Density-matrix bounds for methyl nitrite (CH₃ONO) as the C–O1 bond stretches, (8e, 8o)

The model geometry is Cs, with these bond lengths in Å: C–O1 1.42; N–O1 1.33; N–O2 1.20; C–H1 1.09; C–H2, C–H3 1.09. Angles: N–O1–C 119°, O2–N–O1 117°, H1–C–O1 106°, H2–C–O1 110°. Dihedrals: H2–C–O1–N −60°, O2–N–O1–C 0°, N–O1–C–H1 180°. From there C–O1 is set to r = 1.2, 1.42, 1.7, 2.1, 2.4, 2.8 and 3.5 Å, the pieces moving rigidly. At each point H is the Coulomb Hamiltonian of 8 electrons in the 8 natural orbitals of a ¹A′ CASSCF/cc-pVDZ solution, with 12 inner orbitals (10 a′, 2 a″) kept full. This finite model is defined by its integrals in double precision, and its lower bounds say nothing about the continuum.

Orbitals at 1.42 Å (Cs labels; main atomic weights):
1 (a′): σ(C–O1); O1 2p 54%, C 2p 21%
2 (a′): σ(C–O, N–O); N 2p 36%, O1 2p 27%, O2 2p 22%
3 (a′): σ(N–O); N 2p 34%, O1 2p 32%, O2 2p 29%
4 (a″): π(N–O2); O2 2p 62%, N 2p 36%
5 (a″): π*(N–O2); N 2p 55%, O2 2p 36%
6 (a′): σ*(N–O); N 2p 27%, N 2s 22%, O2 2p 18%
7 (a′): σ*(N–O); N 2p 41%, O2 2p 16%, O1 2s 9%, non-valence 11%
8 (a′): σ*(C–O1); C 2p 35%, O1 2p 32%

E(r) is H's lowest singlet eigenvalue, in millihartree (mEh) from −243.681 hartree. The correlation energy will mean its depth below the restricted Hartree–Fock solution of H that is reached from Φ, the closed-shell determinant of these orbitals with most weight in that state. How do the lower bounds hold up along this path, and do MP2 or coupled cluster fall below them?

Energy bounds are rounded outwards (lower ones down, upper ones up), and MP2, CCSD and CCSD(T) energies towards E. The bounds' gaps, and the percentages that follow, come from the printed numbers.

⟨H⟩ is linear in the one- and two-electron density matrices (the moments), so its minimum under conditions that every state obeys is a lower bound, here certified in interval arithmetic. The minimizing moments are called the optimum. With annihilators a, occupations n = a†a and their total N, ⟨B†B⟩ ≥ 0 for any linear combination B of monomials aa (D), a†a† (Q) or a†a (G). For aaa (T1) or a†aa (T2), the three-electron terms cancel in ⟨B†B + BB†⟩ ≥ 0. The moments are spin-invariant, and obey the sum rules ⟨X(N − 8)⟩ = ⟨XS_z⟩ = 0 for X = 1 or a†a.

Full CI gives the trial state Ψ (¹A′), which is numerically exact, so the gaps below are the lower bounds' own slack.
r | natural occupations | weight of Φ | correlation energy | E ≤
1.2 Å | 1.99 1.98 1.97 1.92 0.08 0.03 0.02 0.01 | 0.93 | 141 | −92.645
1.42 Å | 1.98 1.97 1.97 1.92 0.08 0.03 0.02 0.02 | 0.93 | 149 | −150.430
1.7 Å | 1.97 1.97 1.95 1.92 0.08 0.05 0.03 0.02 | 0.91 | 161 | −130.453
2.1 Å | 1.97 1.97 1.92 1.85 0.15 0.08 0.03 0.02 | 0.86 | 186 | −76.487
2.4 Å | 1.97 1.97 1.92 1.67 0.33 0.08 0.03 0.03 | 0.78 | 216 | −48.562
2.8 Å | 1.97 1.97 1.92 1.41 0.59 0.08 0.03 0.03 | 0.65 | 264 | −31.153
3.5 Å | 1.97 1.97 1.92 1.13 0.87 0.08 0.03 0.03 | 0.53 | 328 | −23.671

Lower bounds, with each gap as a share of the correlation energy:
r | DQ | DQG | DQG+T1 | DQG+T1+T2
1.2 Å | −557 (329%) | −100.38 (5.5%) | −95.22 (1.8%) | −93.068 (0.30%)
1.42 Å | −785 (426%) | −159.20 (5.9%) | −153.42 (2.0%) | −150.919 (0.33%)
1.7 Å | −1018 (551%) | −140.84 (6.5%) | −134.31 (2.4%) | −131.052 (0.37%)
2.1 Å | −1133 (568%) | −89.41 (6.9%) | −81.82 (2.9%) | −77.225 (0.40%)
2.4 Å | −1147 (509%) | −62.59 (6.5%) | −54.45 (2.7%) | −49.373 (0.38%)
2.8 Å | −1138 (419%) | −45.46 (5.4%) | −37.03 (2.2%) | −32.020 (0.33%)
3.5 Å | −1114 (332%) | −37.84 (4.3%) | −29.32 (1.7%) | −24.512 (0.26%)
mean seconds | 0.3 | 0.6 | 1.3 | 9.2

Next is the DQG optimum, uncertified. An eigenvalue is the least value of a condition's mean square over B with coefficients of norm 1 (– if above −10⁻⁵).
r | DQG gap | largest difference from Ψ's occupations | T1 eigenvalue | T2 eigenvalue | gap closed by T1
1.2 Å | 7.735 | 0.0084 | −0.0053 | −0.0077 | 67%
1.42 Å | 8.77 | 0.0090 | −0.0070 | −0.011 | 66%
1.7 Å | 10.387 | 0.0095 | −0.0085 | −0.020 | 63%
2.1 Å | 12.923 | 0.011 | −0.016 | −0.037 | 59%
2.4 Å | 14.028 | 0.012 | −0.013 | −0.024 | 58%
2.8 Å | 14.307 | 0.011 | −0.011 | −0.016 | 59%
3.5 Å | 14.169 | 0.011 | −0.011 | −0.017 | 60%

At 1.42 Å, Ψ has the leading weights |22220000⟩ 0.925, |22202000⟩ 0.029, |21211100⟩ 0.0045 (digits are occupations of that point's natural orbitals, in order). The DQG optimum violates T1, for example on orbitals 3 [σ(N–O)], 6, 7 [σ*(N–O)] and 8 [σ*(C–O1)]. Take B₁ = a₈↑a₆↑a₃↑ and B₂ = a₇↑a₆↑a₃↑ (braces are anticommutators).
rounded mean of | Ψ | DQG
{B₁†, B₁} = n₃↑n₆↑n₈↑ + (1−n₃↑)(1−n₆↑)(1−n₈↑) = 1 − n₃↑ − n₆↑ − n₈↑ + n₃↑n₆↑ + n₃↑n₈↑ + n₆↑n₈↑ | 0.0070 | 0.0065
{B₂†, B₂} = n₃↑n₆↑n₇↑ + (1−n₃↑)(1−n₆↑)(1−n₇↑) | 0.0015 | −0.0003
{B₁†, B₂} = [n₃↑n₆↑ − (1−n₃↑)(1−n₆↑)]a†₈↑a₇↑ = −(1 − n₃↑ − n₆↑)a†₈↑a₇↑ | 0.0024 | 0.0028
The last column's −0.0003 for B₂ is already impossible, and the cross term makes it worse. For B = B₁ − 2B₂, ⟨B†B + BB†⟩ = 0.0065 − 4×0.0003 − 4×0.0028 = −0.0059, against 0.0034 in Ψ. Alone, this 2×2 block gives E ≥ −159.11, closing 1.0% of the gap.

That optimum also violates T2, for example on orbitals 2 [σ(C–O, N–O)], 4 [π(N–O2)], 5 [π*(N–O2)] and 6 [σ*(N–O)]. Take B₁ = a†₂↓a₄↓a₄↑ and B₂ = a†₆↑a₅↑a₄↑.
rounded mean of | Ψ | DQG
{B₁†, B₁} = (1−n₂↓)n₄↑n₄↓ + n₂↓(1−n₄↑)(1−n₄↓) = n₂↓ − n₂↓n₄↑ − n₂↓n₄↓ + n₄↑n₄↓ | 0.0398 | 0.0387
{B₂†, B₂} = n₄↑n₅↑(1−n₆↑) + (1−n₄↑)(1−n₅↑)n₆↑ | 0.0012 | 0.0003
{B₁†, B₂} = [n₄↑ + (1−n₄↑)]a†₄↓a†₆↑a₅↑a₂↓ = a†₄↓a†₆↑a₅↑a₂↓ | −0.0043 | −0.0080
In the last column the cross term's size exceeds the Cauchy–Schwarz limit √(0.0387×0.0003) = 0.0034. For B = B₁ + 4B₂, ⟨B†B + BB†⟩ = 0.0387 + 16×0.0003 − 8×0.0080 = −0.0205, against 0.0246 in Ψ. Alone, this 2×2 block gives E ≥ −159.11, closing 1.0% of the gap.

At 2.8 Å, where the DQG gap is largest in mEh, Ψ has the leading weights |22220000⟩ 0.655, |22202000⟩ 0.275, |22020200⟩ 0.022. The DQG optimum violates T1, for example on orbitals 2 [σ(N–O1)], 4 [σ(C–O1)], 5 [σ*(C–O1)] and 7 [σ*(N–O)]. Take B₁ = a₇↑a₄↓a₄↑ and B₂ = a₅↑a₄↑a₂↓.
rounded mean of | Ψ | DQG
{B₁†, B₁} = n₄↑n₄↓n₇↑ + (1−n₄↑)(1−n₄↓)(1−n₇↑) = 1 − n₄↑ − n₄↓ − n₇↑ + n₄↑n₄↓ + n₄↑n₇↑ + n₄↓n₇↑ | 0.3011 | 0.2987
{B₂†, B₂} = n₂↓n₄↑n₅↑ + (1−n₂↓)(1−n₄↑)(1−n₅↑) | 0.0016 | −0.0002
{B₁†, B₂} = −[n₄↑ + (1−n₄↑)]a†₄↓a†₇↑a₅↑a₂↓ = −a†₄↓a†₇↑a₅↑a₂↓ | −0.0102 | −0.0241
The last column's −0.0002 for B₂ is already impossible, and the cross term makes it worse. For B = B₁ + 8B₂, ⟨B†B + BB†⟩ = 0.2987 − 64×0.0002 − 16×0.0241 = −0.0997, against 0.2403 in Ψ. Alone, this 2×2 block gives E ≥ −45.38, closing 0.6% of the gap.

That optimum also violates T2, for example on orbitals 4 [σ(C–O1)], 5 [σ*(C–O1)] and 7 [σ*(N–O)]. For B = a†₇↓a₅↑a₄↓, {B†, B} = n₄↓n₅↑(1−n₇↓) + (1−n₄↓)(1−n₅↑)n₇↓ = n₇↓ + n₄↓n₅↑ − n₄↓n₇↓ − n₅↑n₇↓ has the mean 0.0012 in Ψ, but −0.0015 in that optimum. Alone, this inequality gives E ≥ −45.42, closing 0.3% of the gap.

At 3.5 Å, Ψ has the leading weights |22220000⟩ 0.527, |22202000⟩ 0.403, |22020200⟩ 0.018. The DQG optimum violates T1, for example on orbitals 2 [σ(N–O1)], 4 [σ(C–O1)], 5 [σ*(C–O1)] and 7 [σ*(N–O)]. Take B₁ = a₇↑a₄↓a₄↑ and B₂ = a₅↑a₄↑a₂↓.
rounded mean of | Ψ | DQG
{B₁†, B₁} = n₄↑n₄↓n₇↑ + (1−n₄↑)(1−n₄↓)(1−n₇↑) = 1 − n₄↑ − n₄↓ − n₇↑ + n₄↑n₄↓ + n₄↑n₇↑ + n₄↓n₇↑ | 0.4341 | 0.4347
{B₂†, B₂} = n₂↓n₄↑n₅↑ + (1−n₂↓)(1−n₄↑)(1−n₅↑) | 0.0017 | −0.0004
{B₁†, B₂} = −[n₄↑ + (1−n₄↑)]a†₄↓a†₇↑a₅↑a₂↓ = −a†₄↓a†₇↑a₅↑a₂↓ | 0.0124 | 0.0301
The last column's −0.0004 for B₂ is already impossible, and the cross term makes it worse. For B = B₁ − 9B₂, ⟨B†B + BB†⟩ = 0.4347 − 81×0.0004 − 18×0.0301 = −0.1395, against 0.3486 in Ψ. Alone, this 2×2 block, the better of two tried, gives E ≥ −37.72, closing 0.8% of the gap.

MP2, CCSD (iterated from the CISD amplitudes) and CCSD(T) are floating-point values for the same H, on the restricted Hartree–Fock solution that Φ relaxes to. A value below a lower bound is marked with the first rung that shows it. Unmarked values lie above E.
r | HOMO–LUMO gap (hartree) | MP2 | CCSD | CCSD(T)
1.2 Å | 0.81 | −68.5 | −91.58 | −92.04
1.42 Å | 0.82 | −123.7 | −149.21 | −149.77
1.7 Å | 0.81 | −99.6 | −128.92 | −129.68
2.1 Å | 0.59 | −34.0 | −74.1 | −75.58
2.4 Å | 0.42 | 9.6 | −45.2 | −48.12
2.8 Å | 0.30 | 47.9 | −27.0 | −33.2 < DQG+T1+T2
3.5 Å | 0.20 | 59.2 | −19.4 | −33.2 < DQG+T1
CCSD(T) is below this H's exact energy at 2.8 Å and 3.5 Å, at 3.5 Å by at least −24.512 − (−33.2) = 8.688 mEh (2.6% of the correlation energy).

One point's lower bound and another's upper bound enclose E(3.5 Å) − E(1.42 Å), which the trial energies put at 126.759.
conditions | at least | at most | width over that
DQG | −37.84 − (−150.430) = 112.59 | −23.671 − (−159.20) = 135.529 | 18%
DQG+T1 | −29.32 − (−150.430) = 121.11 | −23.671 − (−153.42) = 129.749 | 6.8%
DQG+T1+T2 | −24.512 − (−150.430) = 125.918 | −23.671 − (−150.919) = 127.248 | 1.0%
DQG proves that 1.42 Å is the lowest of these points in this orbital space, whereas DQ cannot rule out 1.2 Å, 1.7 Å, 2.1 Å, 2.4 Å, 2.8 Å or 3.5 Å.